An image state above a dielectric film

A film of thickness d = 50 and permittivity 2 lies on a metal, so v = (1/12)/z + (2/9)Σ (−1/3)ⁿ⁻¹/(z + 50n) over n ≥ 1. In atomic units H = −½ d²/dz² + V on the continuum z > 0, with a hard wall at 0 and V = −v. Enclose E, the lowest level.

Bounds are rounded outwards (lower ones down, upper ones up), and coefficients so as to raise the parabola. Gaps and percentages come from the printed numbers.

Near 0, v ≈ (1/12)/z + 0.003836, and far out v ≈ 0.25/z − 6.25/z². Since V ≥ −0.25/z, the Coulomb level with no nodes, n = 1, gives E ≥ −0.25²/(2·1²) = −1/32. V is concave in z², so it lies below the parabola −0.00869 + 0.000004791z² that touches at z = 22. Its frequency is ω = √0.000009582, so E ≤ −0.00869 + 1.5ω ≤ −0.00404.

The positive function ψ = z (z + 42)^(1.176) exp(−(167/1500)z) has
  Hψ/ψ = V − 27889/4500000 + (1/12)/z + 0.158928/(z + 42) − 0.103488/(z + 42)².
Interval arithmetic shows that this exceeds −0.00636 everywhere, so by Barta's theorem E does too.
Some values, each from the unrounded v:
z | z·v | V | parabola | Hψ/ψ
0.5 | 0.0852 | −0.170 | −0.00869 | −0.00631
2 | 0.0907 | −0.0453 | −0.00867 | −0.00632
4 | 0.0975 | −0.0244 | −0.00861 | −0.00632
8 | 0.109 | −0.0137 | −0.00838 | −0.00633
10 | 0.115 | −0.0115 | −0.00821 | −0.00633
20 | 0.137 | −0.00684 | −0.00677 | −0.00633
40 | 0.165 | −0.00413 | −0.00102 | −0.00632
80 | 0.194 | −0.00242 | 0.0220 | −0.00628

Temple's E ≥ ⟨H⟩ − variance/(ρ − ⟨H⟩) needs a floor ρ under all but one level. Counting nodes in a staircase below V gives ρ = −0.00266. The trial φ = z (1 + (2/75)z)exp(−0.11z) has Hφ = z (−433/180000 − (121/750000)z)exp(−0.11z) + (V + (1/12)/z)φ, so ⟨H⟩ ≈ 0.0041355 − 0.0104667 = −0.0063312, the first term being kinetic, with variance 3.13e-10. Subtracting 3.13e-10/0.00367 gives E ≥ −0.006332.

Lehmann's and Ritz's bounds from z (1 + (α − 1/12)z)exp(−αz), with a geometric sequence of α chosen afresh in each row. The moments (uncertified) are Ritz's, and the variance is that of the mixture with the highest Temple bound. Gaps are relative to the binding at the best upper bound.
functions | first α | ratio | ⟨z⟩ | ⟨v⟩ | variance | lower | upper | gap/binding | seconds, given the α
1 | 0.11 | – | 16.2 | 0.0105 | 3.1e-10 | −0.006331294 | −0.006331208 | 1.4e-5 | 0.02
2 | 0.11 | 1.5 | 16.2 | 0.0104 | 1.4e-11 | −0.0063312318 | −0.0063312288 | 4.7e-7 | 0.01

So −0.0063312318 ≤ E ≤ −0.0063312288. Half of the variance comes from z < 5.2 with one function, and from z < 45 with 2. Relative to the binding energy, the earlier lower bounds fall short of the best upper one by 394% (Coulomb) and 0.45% (Barta). The state is bound by about 172 meV, 0.86 nm above the wall on average.

Varying d:
d | parabola | lower | upper
17.5 | −0.0063 | −0.0094427 | −0.0094426
35 | −0.00472 | −0.0072078 | −0.0072077
50 | −0.00404 | −0.0063313 | −0.0063312
70 | −0.00351 | −0.0056601 | −0.0056600
140 | −0.00267 | −0.0046824 | −0.0046823